Low levels of a Navarro–Frenk–White halo, bounded by tangent power laws

In the continuum in three dimensions, H = −½∇² + V(r) (ħ = 1, unit mass), with V(r) = −200 ln(1 + r)/r. A level (n,ℓ) has n radial nodes and angular momentum ℓ. Bound (0,0), (0,1), (0,2), (0,3), (2,0), (1,2), (0,4), (2,1) and (3,0), with errors relative to each level's binding energy.

Bounds are rounded outwards (lower ones down, upper ones up). Errors and gaps come from the printed numbers.

Here V′ = 200(ln(1 + r)/r − 1/(1 + r))/r is positive, and V″ = 200(2 + 3r)/(r²(1 + r)²) − 400 ln(1 + r)/r³. If V is a convex function of h(r), each tangent c + a h lies below V and bounds every level from below, by min–max. Concavity gives upper bounds. Any contact radius t is valid. The tables round the best t, and give the tangent's a and c, the level in the potential a h, and the bound that results. Errors are measured from the middle of the node count's intervals, in the last table.

For h = −1/r, rV″ + 2V′ = 200/(1 + r)² is positive, so V is convex in h. Then a = 200(ln(1 + t) − t/(1 + t)) and c = −200/(1 + t). The Coulomb levels give E ≥ c − 0.5a²/N², with N = n + ℓ + 1. This is best where t³V′ = 200t(ln(1 + t) − t/(1 + t)) equals N².
level | N | t | a | c | level of a h | lower | error
(0,0) | 1 | 0.24 | 4.313 | −161.29 | −9.30 | −170.6 | 3.4%
(0,1) | 2 | 0.4 | 10.15 | −142.86 | −12.88 | −155.8 | 2.5%
(0,2) | 3 | 0.55 | 16.68 | −129.03 | −15.46 | −144.5 | 2.0%
(0,3) | 4 | 0.69 | 23.29 | −118.34 | −16.95 | −135.3 | 1.8%
(2,0) | 3 | 0.55 | 16.68 | −129.0 | −15.5 | −145 | 11%
(1,2) | 4 | 0.69 | 23.29 | −118.34 | −16.95 | −135.3 | 5.4%
(0,4) | 5 | 0.83 | 30.15 | −109.29 | −18.18 | −127.5 | 1.6%
(2,1) | 4 | 0.69 | 23.289 | −118.3 | −16.9 | −136 | 9.9%
(3,0) | 4 | 0.69 | 23.289 | −118.3 | −16.9 | −136 | 14%

For h = r², rV″ − V′ = 200(3 + 4r)/(r(1 + r)²) − 600 ln(1 + r)/r² is negative, so V is concave in h. Then a = 100(ln(1 + t)/t − 1/(1 + t))/t² and c = 100/(1 + t) − 300 ln(1 + t)/t. The oscillator gives E ≤ c + M√(0.5a), with M = 4n + 2ℓ + 3. This is best where t³V′ = 200t(ln(1 + t) − t/(1 + t)) equals 0.25M².
level | M | t | a | c | level of a h | upper | error
(0,0) | 3 | 0.32 | 107.44 | −184.52 | 21.99 | −162.5 | 1.5%
(0,1) | 5 | 0.47 | 63.12 | −177.88 | 28.09 | −149.7 | 1.5%
(0,2) | 7 | 0.62 | 41.84 | −171.70 | 32.02 | −139.6 | 1.4%
(0,3) | 9 | 0.76 | 30.41 | −166.33 | 35.09 | −131.2 | 1.3%
(2,0) | 11 | 0.9 | 23.07 | −161.32 | 37.36 | −123.9 | 4.8%
(1,2) | 11 | 0.9 | 23.07 | −161.32 | 37.36 | −123.9 | 3.4%
(0,4) | 11 | 0.9 | 23.07 | −161.32 | 37.36 | −123.9 | 1.3%
(2,1) | 13 | 1.04 | 18.06 | −156.64 | 39.06 | −117.5 | 5.0%
(3,0) | 15 | 1.18 | 14.49 | −152.26 | 40.37 | −111.8 | 6.2%

For h = r, V″ = 200(2 + 3r)/(r²(1 + r)²) − 400 ln(1 + r)/r³ is negative, so V is concave in h. Then a = 200(ln(1 + t)/t − 1/(1 + t))/t and c = 200/(1 + t) − 400 ln(1 + t)/t. By scaling, E ≤ c + 0.5ε(2a)^(2/3), where ε is a node-count bound for −∇² + r.
level | ε | t | a | c | level of a h | upper | error
(0,0) | 2.3382 | 0.3 | 70.211 | −195.973 | 31.585 | −164.38 | 0.41%
(0,1) | 3.3613 | 0.45 | 60.463 | −192.3477 | 41.0983 | −151.24 | 0.47%
(0,2) | 4.2482 | 0.6 | 52.780 | −188.336 | 47.443 | −140.89 | 0.51%
(0,3) | 5.051 | 0.74 | 46.968 | −184.455 | 52.188 | −132.26 | 0.54%
(2,0) | 5.5206 | 0.83 | 43.77 | −181.95 | 54.42 | −127.5 | 2.0%
(1,2) | 5.6298 | 0.85 | 43.11 | −181.39 | 54.94 | −126.4 | 1.5%
(0,4) | 5.7945 | 0.88 | 42.145 | −180.559 | 55.698 | −124.86 | 0.55%
(2,1) | 6.2077 | 0.96 | 39.746 | −178.35 | 57.38 | −120.9 | 2.3%
(3,0) | 6.7868 | 1.08 | 36.546 | −175.09 | 59.32 | −115.7 | 2.9%

A validated node count gives the true levels. They are shown with the gap between the best bounds above, the uncertified mean radius, and the local power 1 + rV″/V′ there:
level | E between | envelope gap | ⟨r⟩ | power
(0,0) | −165.056 and −165.055 | 3.8% | 0.306 | 0.68
(0,1) | −151.962 and −151.961 | 3.0% | 0.460 | 0.57
(0,2) | −141.609 and −141.608 | 2.5% | 0.606 | 0.48
(0,3) | −132.972 and −132.971 | 2.3% | 0.748 | 0.40
(2,0) | −130.12 and −130.11 | 13% | 0.853 | 0.35
(1,2) | −128.32 and −128.31 | 6.9% | 0.868 | 0.35
(0,4) | −125.547 and −125.546 | 2.1% | 0.889 | 0.34
(2,1) | −123.72 and −123.71 | 12% | 0.990 | 0.30
(3,0) | −119.14 and −119.13 | 17% | 1.12 | 0.25

Of the eight steps between these levels in order of energy, the envelopes prove (0,0) < (0,1), (0,1) < (0,2) and (0,2) < (0,3). Convexity in −1/r itself (Baumgartner–Grosse–Martin) puts (1,2) above (0,3), (2,1) above (1,2) and (3,0) above (2,1), in fact by 4.7, 4.6 and 4.6. Concavity in r² puts (2,0) below (1,2) and (1,2) below (0,4), in fact by 1.8 and 2.8.